Proving Temple's hypothesis for ¹A₁, ³B₂ and ¹B₂ in LiH₄⁵⁺ (zigzag, R = 1.5 bohr)

Two electrons move in the continuum around fixed nuclei: H(1), H(2), Li, H(3) and H(4) form a planar zigzag with bonds R and angles of 120°, where R = 1.5. In atomic units Ĥ = h₁ + h₂ + 1/r₁₂, with h = −∇²/2 − 1/r_H(1) − 1/r_H(2) − 3/r_Li − 1/r_H(3) − 1/r_H(4). Energies omit the nuclear repulsion, 2·1/1.5 + 2·3/1.5 + 1/2.598 + 2·3/2.598 + 2·1/3.969 + 1/5.196 ≈ 8.724. The point group is C2v, with H(1) at (0, −2.60, −0.21), H(2) at (0, −1.30, 0.54) and Li at (0, 0, −0.21) and the others placed by symmetry. In each of the sectors ¹A₁ (totally symmetric), ³B₂ (transforming like y) and ¹B₂, the levels are E₀ ≤ E₁ ≤ …, with each multiplet counted once. How much repulsion must a bound on E₁ keep for Temple's inequality to bound E₀?

Bounds are rounded outwards (lower ones and ρ down, upper ones up). Gaps and widths come from the printed numbers, and the gaps are rounded up.

For a normalized ψ of K symmetrized correlated Gaussians, λ = ⟨Ĥ⟩ is an upper bound and r = (Ĥ − λ)ψ is the residual. If λ < ρ ≤ E₁, then (Ĥ − E₀)(Ĥ − ρ) ≥ 0, which gives Temple's E₀ ≥ λ − ‖r‖²/(ρ − λ). Even with half its kinetic energy, h is certified to stay above −12.9. So with T the electrons' kinetic energy and any s > 0, Ĥ + c ≥ (T + s)/2 for c = 25.8 + s/2. Dividing the product by Ĥ + c discounts the residual's short wavelengths, and gives the weighted bound E₀ ≥ λ − μ(ρ + c)/(ρ − λ) for a certified μ ≥ 2⟨r|(T + s)⁻¹|r⟩. Both norms are rounded up far enough to cover the rounding of λ.

The states of h below −1.02 are counted by the eigenvalues above 1 of its Birman–Schwinger kernel. Expanding that in 1925 Sturmians, with a bound on the rest, shows that eigenvalue number 34 is at most 0.987, so there are only 33: 14×a₁ + 8×b₂ + 7×b₁ + 4×a₂. Gaussian orbitals |i⟩ approximate those, and 2×b₂ + 4×a₁ + b₁ more, marked °, allow for correlation. Bounds on their residuals prove h ≥ Σ eᵢ|i⟩⟨i| − 1.02(1 − P), where P projects on all 40. These are the main ones used below, with their radius about the centre of charge, their mean inverse distance from each kind of centre (which shows where they sit) and their e:

orbital | √⟨r²⟩ | ⟨1/r_H(1)⟩ | ⟨1/r_H(2)⟩ | ⟨1/r_Li⟩ | e
1a₁ | 0.610 | 0.39 | 0.68 | 3.00 | −6.622
1b₂ | 1.59 | 0.48 | 0.89 | 0.78 | −3.585
2a₁ | 1.64 | 0.45 | 0.87 | 0.87 | −3.441
3a₁ | 1.8 | 0.47 | 0.54 | 0.78 | −2.901
4a₁ | 2.2 | 0.52 | 0.48 | 0.69 | −2.377
2b₂ | 2.6 | 0.71 | 0.52 | 0.52 | −2.361
3b₂ | 2.1 | 0.41 | 0.61 | 0.62 | −2.238
5a₁ | 2.8 | 0.40 | 0.54 | 0.50 | −1.921
4b₂ | 3.0 | 0.38 | 0.40 | 0.38 | −1.605
7b₂ | 4.2 | 0.35 | 0.33 | 0.35 | −1.301
9b₂° | 3.1 | 0.63 | 0.53 | 0.82 | −0.802
18a₁° | 2.4 | 0.50 | 0.71 | 2.08 | −0.137

Without repulsion a configuration has its bare energy, the sum of its e. A state with an electron outside P is only known to lie above −6.622 − 1.02 = −7.642, a ceiling on every bound from these orbitals. Bazley's projection restores part of the repulsion: by Cauchy–Schwarz, 1/r₁₂ is at least the operator that is (Q r₁₂ Q)⁻¹ on a set Q of configurations and 0 elsewhere, so that replacement lowers every level. A bound is set either by an eigenvalue of the matrix inside Q or by something left outside. Q starts from the lowest two configurations. Each later step adds the lowest one outside if that holds the bound down, and otherwise the one that gains most at that step. The first few give a certificate: with their bare energies D on a diagonal and a rounded matrix M ≥ Q r₁₂ Q, completing squares in D + M⁻¹ − x leaves as many negative ones as there are eigenvalues below x. That is done with the exact M⁻¹ and shown rounded, without terms under 0.0005, and rounding M and x can leave it a little below the table's row for the same configurations. The conclusions use each table's last row, and not these short certificates. Each table also shows how far below λ the two bounds on E₀ fall with that ρ, rounded up.

¹A₁ has 18·19/2 (a₁⊗a₁) + 10·11/2 (b₂⊗b₂) + 8·9/2 (b₁⊗b₁) + 4·5/2 (a₂⊗a₂) = 272 configurations. With K = 128 (37 s), λ = −11.5129295, ‖r‖² = 0.418, s = 5, c = 28.3 and μ = 4.56×10⁻⁶.

added to Q | its bare energy | ρ set by | ρ | ρ − λ | Temple gap | weighted gap
nothing |  | 1a₁ 2a₁ | −10.063 | 1.4499295 | 0.289 | 0.0000574
(1a₁)² | −6.622 − 6.622 = −13.244 | 1a₁ 2a₁ | −10.063 | 1.4499295 | 0.289 | 0.0000574
1a₁ 2a₁ | −6.622 − 3.441 = −10.063 | 1a₁ 3a₁ | −9.523 | 1.9899295 | 0.211 | 0.0000431
1a₁ 3a₁ | −6.622 − 2.901 = −9.523 | Q's matrix | −9.426 | 2.0869295 | 0.201 | 0.0000413
1a₁ 5a₁ | −6.622 − 1.921 = −8.543 | Q's matrix | −9.408 | 2.1049295 | 0.199 | 0.0000410
1a₁ 18a₁° | −6.622 − 0.137 = −6.759 | Q's matrix | −9.399 | 2.1139295 | 0.198 | 0.0000408
(1b₂)² | −3.585 − 3.585 = −7.170 | Q's matrix | −9.392 | 2.1209295 | 0.198 | 0.0000407
all 272 |  | Q's matrix | −9.339 | 2.1739295 | 0.193 | 0.0000398

Dropping the repulsion already gives ρ > λ. For the first three, with x = −9.427:

rows of M | rows of M⁻¹, to four decimals | diagonal of D + M⁻¹ − x
0.733  −0.196  0.086 | 1.4132  0.1611  −0.0498 | −2.4038
−0.196  1.647  −0.235 | 0.1611  0.6379  0.0809 | 0.0019
0.086  −0.235  1.681 | −0.0498  0.0809  0.6087 | 0.5127

The quadratic form is about −2.404(v₁ − 0.067v₂ + 0.021v₃)² + 0.514(v₃ + 0.151v₂)² + 0.0010v₂². Outside Q nothing is below 1a₁ 4a₁ at −8.999, so E₁ ≥ −9.427, against the table's −9.426.

³B₂ has 18·10 (a₁⊗b₂) + 8·4 (b₁⊗a₂) = 212 configurations. With K = 128 (37 s), λ = −9.526828, ‖r‖² = 0.512, s = 5, c = 28.3 and μ = 3.71×10⁻⁵.

added to Q | its bare energy | ρ set by | ρ | ρ − λ | Temple gap | weighted gap
nothing |  | 1a₁ 2b₂ | −8.983 | 0.543828 | 0.942 | 0.001318
1a₁ 1b₂ | −6.622 − 3.585 = −10.207 | 1a₁ 2b₂ | −8.983 | 0.543828 | 0.942 | 0.001318
1a₁ 2b₂ | −6.622 − 2.361 = −8.983 | 1a₁ 3b₂ | −8.860 | 0.666828 | 0.768 | 0.001082
1a₁ 3b₂ | −6.622 − 2.238 = −8.860 | Q's matrix | −8.562 | 0.964828 | 0.531 | 0.000759
1a₁ 7b₂ | −6.622 − 1.301 = −7.923 | Q's matrix | −8.549 | 0.977828 | 0.524 | 0.000750
1a₁ 9b₂° | −6.622 − 0.802 = −7.424 | Q's matrix | −8.540 | 0.986828 | 0.519 | 0.000743
1b₂ 4a₁ | −3.585 − 2.377 = −5.962 | Q's matrix | −8.539 | 0.987828 | 0.519 | 0.000743
all 212 |  | Q's matrix | −8.529 | 0.997828 | 0.514 | 0.000736

Dropping the repulsion already gives ρ > λ. For the first three, with x = −8.563:

rows of M | rows of M⁻¹, to four decimals | diagonal of D + M⁻¹ − x
1.656  −0.409  −0.188 | 0.6361  0.1034  0.0593 | −1.0079
−0.409  2.527  −0.019 | 0.1034  0.4126  0.0133 | −0.0074
−0.188  −0.019  2.050 | 0.0593  0.0133  0.4934 | 0.1964

The quadratic form is about −1.008(v₁ − 0.103v₂ − 0.059v₃)² + 0.200(v₃ + 0.097v₂)² + 0.0013v₂². Outside Q nothing is below 1a₁ 4b₂ at −8.227, so E₁ ≥ −8.563, against the table's −8.562.

¹B₂ has 18·10 (a₁⊗b₂) + 8·4 (b₁⊗a₂) = 212 configurations. With K = 256 (130 s), λ = −9.462821, ‖r‖² = 0.312, s = 5, c = 28.3 and μ = 5.97×10⁻⁶.

added to Q | its bare energy | ρ set by | ρ | ρ − λ | Temple gap | weighted gap
nothing |  | 1a₁ 2b₂ | −8.983 | 0.479821 | 0.651 | 0.000241
1a₁ 1b₂ | −6.622 − 3.585 = −10.207 | 1a₁ 2b₂ | −8.983 | 0.479821 | 0.651 | 0.000241
1a₁ 2b₂ | −6.622 − 2.361 = −8.983 | 1a₁ 3b₂ | −8.860 | 0.602821 | 0.518 | 0.000193
1a₁ 3b₂ | −6.622 − 2.238 = −8.860 | Q's matrix | −8.547 | 0.915821 | 0.341 | 0.000129
1a₁ 7b₂ | −6.622 − 1.301 = −7.923 | Q's matrix | −8.532 | 0.930821 | 0.336 | 0.000127
1a₁ 9b₂° | −6.622 − 0.802 = −7.424 | Q's matrix | −8.520 | 0.942821 | 0.331 | 0.000126
1b₂ 3a₁ | −3.585 − 2.901 = −6.486 | Q's matrix | −8.518 | 0.944821 | 0.331 | 0.000125
all 212 |  | Q's matrix | −8.511 | 0.951821 | 0.328 | 0.000125

Dropping the repulsion already gives ρ > λ. For the first three, with x = −8.548:

rows of M | rows of M⁻¹, to four decimals | diagonal of D + M⁻¹ − x
1.551  −0.462  −0.232 | 0.6958  0.1300  0.0823 | −0.9632
−0.462  2.499  −0.041 | 0.1300  0.4246  0.0235 | −0.0104
−0.232  −0.041  2.026 | 0.0823  0.0235  0.5035 | 0.1915

The quadratic form is about −0.963(v₁ − 0.135v₂ − 0.085v₃)² + 0.199(v₃ + 0.174v₂)² + 0.0011v₂². Outside Q nothing is below 1a₁ 4b₂ at −8.227, so E₁ ≥ −8.548, against the table's −8.547.

Below, E₀ is enclosed by λ and the smallest gap. Separate Ritz calculations bound E₁ from above. The width of E₀'s enclosure is given relative to the ionization energy (the ion's ground energy, from a separate trial function, less this level's upper bound: −6.611 + 11.512 = 4.901 for ¹A₁, −6.611 + 9.526 = 2.915 for ³B₂, −6.611 + 9.462 = 2.851 for ¹B₂).

sector | leading configurations of E₀ → E₁ (uncertified) | E₀ | width | E₁ | E₁ − E₀
¹A₁ | (1a₁)² (96%) → 1a₁ 2a₁ (89%) | [−11.5129693, −11.5129295] | 0.00081% | [−9.339, −9.279] | [2.173, 2.234]
³B₂ | 1a₁ 1b₂ (97%) → 1a₁ 2b₂ (93%) | [−9.527564, −9.526828] | 0.025% | [−8.529, −8.493] | [0.997, 1.035]
¹B₂ | 1a₁ 1b₂ (95%) → 1a₁ 2b₂ (84%) | [−9.462946, −9.462821] | 0.0044% | [−8.511, −8.464] | [0.951, 0.999]

The second Ritz value of ψ's Gaussians, −9.265 in ¹A₁ and −8.487 in ³B₂, is above E₁ and would be a false ρ. The lowest triplet is ³B₂, as the same methods give ³A₁ ≥ −9.436, ³B₁ ≥ −8.840 and ³A₂ ≥ −8.248.